When do the charges 9 and −10 bind the state (1,0,1)?

An electron in ℝ³ has H = −½Δ − 9/r_A + 10/r_B in atomic units, with A and B fixed R apart. In ξ = (r_A+r_B)/R and η = (r_B−r_A)/R, that state has axial angular momentum m = 1, one node in ξ and no node in η. We enclose the critical distance R* beyond which its energy E is negative.

Bounds are rounded outwards (lower ones down, upper ones up). Gaps and percentages come from the printed bounds, and the last table's shares are rounded down.

Far apart it is A's n = 3 parabolic state with n₁ = 1 and n₂ = 0, and E ≈ −9/2 + 10/R − 5/R², whose first two terms cancel at R = 20/9. By scaling, a level once bound stays so as R grows. At zero energy, 2r_Ar_B·H splits into X = −∂(ξ²−1)∂ + 1/(ξ²−1) + Rξ and Y = −∂(1−η²)∂ + 1/(1−η²) − 19Rη. The state is bound exactly when X's second eigenvalue α and Y's lowest β have α + β < 0.
Put κ² = 2R and x = κ(ξ−1). Expand in Laguerre functions, f = √x e^(−x/2) Σ cₖLₖ⁽¹⁾(x), whose squared norms go as the binomials C(k+1,1). X is the diagonal κ(2k+2) + κ²/2 + ¼, plus D†D with D = x d/dx + ½, minus 0.5κ/(x+2κ). D†D is a sum of squares, Σ ¼C(k+1,1)[k·cₖ₋₁ − (k+2)cₖ₊₁]². The last term is −1/4 plus more squares, since f²x/(x+2κ) is the minimum of (f−d)² + xd²/(2κ) over a second series d with coefficients dₖ. On series Σ (2l+1)uₗPₗ⁽¹⁾(η) of associated Legendre functions, Y has the form Σ C(l+1,2)[(2l+1)(l²+l−19R)uₗ² + 19R(l+2)(uₗ−uₗ₊₁)²]. Dropping squares lowers every eigenvalue, setting coefficients to zero raises it, and the negative pivots of Gaussian elimination count a form's negative eigenvalues. Forms are shown rounded, but their pivots come from the exact ones.

Take κ = 1.45, so R = 1.05125, and drop the squares that reach k ≥ 4 or l ≥ 7. X − 8 leaves a tail ≥ 7.55 and
−4.049c₀² − 2.298c₁² + 5.254c₂² + 18.61c₃² + 0.25(2c₁)² + 0.5(c₀ − 3c₂)² + 0.75(2c₁ − 4c₃)² + 0.25(c₀ − d₀)² + 0.5(c₁ − d₁)² + 0.75(c₂ − d₂)² + (c₃ − d₃)² + 0.1724(d₀ − d₁)² + 0.5172(d₁ − d₂)² + 1.034(d₂ − d₃)²,
with the pivots 0.422 (d₀), −3.45 (c₀), 1.12 (d₁), 1.98 (c₁), 2.04 (d₂), 10.9 (c₂), 1.50 (d₃), 11.9 (c₃), so α ≥ 8. Y + 8 leaves a tail ≥ 44.0 and this matrix:
l | diagonal | to l+1 | pivot
1 | 30 | −59.92 | 30.0
2 | 210 | −239.7 | 90.3
3 | 840 | −599.2 | 204
4 | 2520 | −1198 | 759
5 | 6270 | −2097 | 4378
6 | 10294 | – | 9290
With no negative pivot, β ≥ −8, so R* ≥ 1.05125.

Take κ = 1.55, so R = 1.20125, and zero the coefficients with k ≥ 4 or l ≥ 7. X − 9.5 leaves the form
−5.199c₀² − 4.198c₁² + 3.004c₂² + 16.41c₃² + 0.25(2c₁)² + 0.5(c₀ − 3c₂)² + 0.75(2c₁ − 4c₃)² + (3c₂)² + 1.25(4c₃)² + 0.25(c₀ − d₀)² + 0.5(c₁ − d₁)² + 0.75(c₂ − d₂)² + (c₃ − d₃)² + 0.1613(d₀ − d₁)² + 0.4839(d₁ − d₂)² + 0.9677(d₂ − d₃)² + 1.613d₃²,
with the pivots 0.411 (d₀), −4.60 (c₀), 1.08 (d₁), 0.0719 (c₁), 1.29 (d₂), 17.4 (c₂), 2.84 (d₃), −806 (c₃), so α < 9.5. Y + 9.5 leaves this matrix:
l | diagonal | to l+1 | pivot
1 | 34.5 | −68.47 | 34.5
2 | 232.5 | −273.9 | 96.6
3 | 903 | −684.7 | 127
4 | 2655 | −1369 | −1050
5 | 6518 | −2396 | 8303
6 | 14060 | – | 13368
With one negative pivot, β < −9.5, so R* < 1.20125.

With R tuned, longer cuts close in on R*:
Laguerre terms | Legendre terms | R* ≥ | R* < | gap/R* | time
3 | 2 | 0.55 | 1.82 | 112% | 9 ms
3 | 4 | 0.97 | 1.19 | 19% | 20 ms
4 | 6 | 1.109 | 1.136 | 2.4% | 20 ms
6 | 6 | 1.1271 | 1.1307 | 0.32% | 30 ms
9 | 6 | 1.12933 | 1.12999 | 0.058% | 40 ms
13 | 8 | 1.129838 | 1.129853 | 0.0013% | 70 ms
19 | 8 | 1.12984815 | 1.12984838 | 2.0×10⁻⁵% | 0.1 s
The estimate 20/9 was 97% too large.

Past 1.13, separation at E < 0 encloses the energy:
R | E | share of −9/2, at least | large-R series
1.2 | [−0.0591, −0.0590] | 1.3% | 0.361
1.5 | [−0.378, −0.377] | 8.3% | −0.0556
1.8 | [−0.719, −0.718] | 15% | −0.488
2.3 | [−1.24, −1.23] | 27% | −1.10
3.4 | [−2.04, −2.03] | 45% | −1.99
5.6 | [−2.89, −2.88] | 64% | −2.87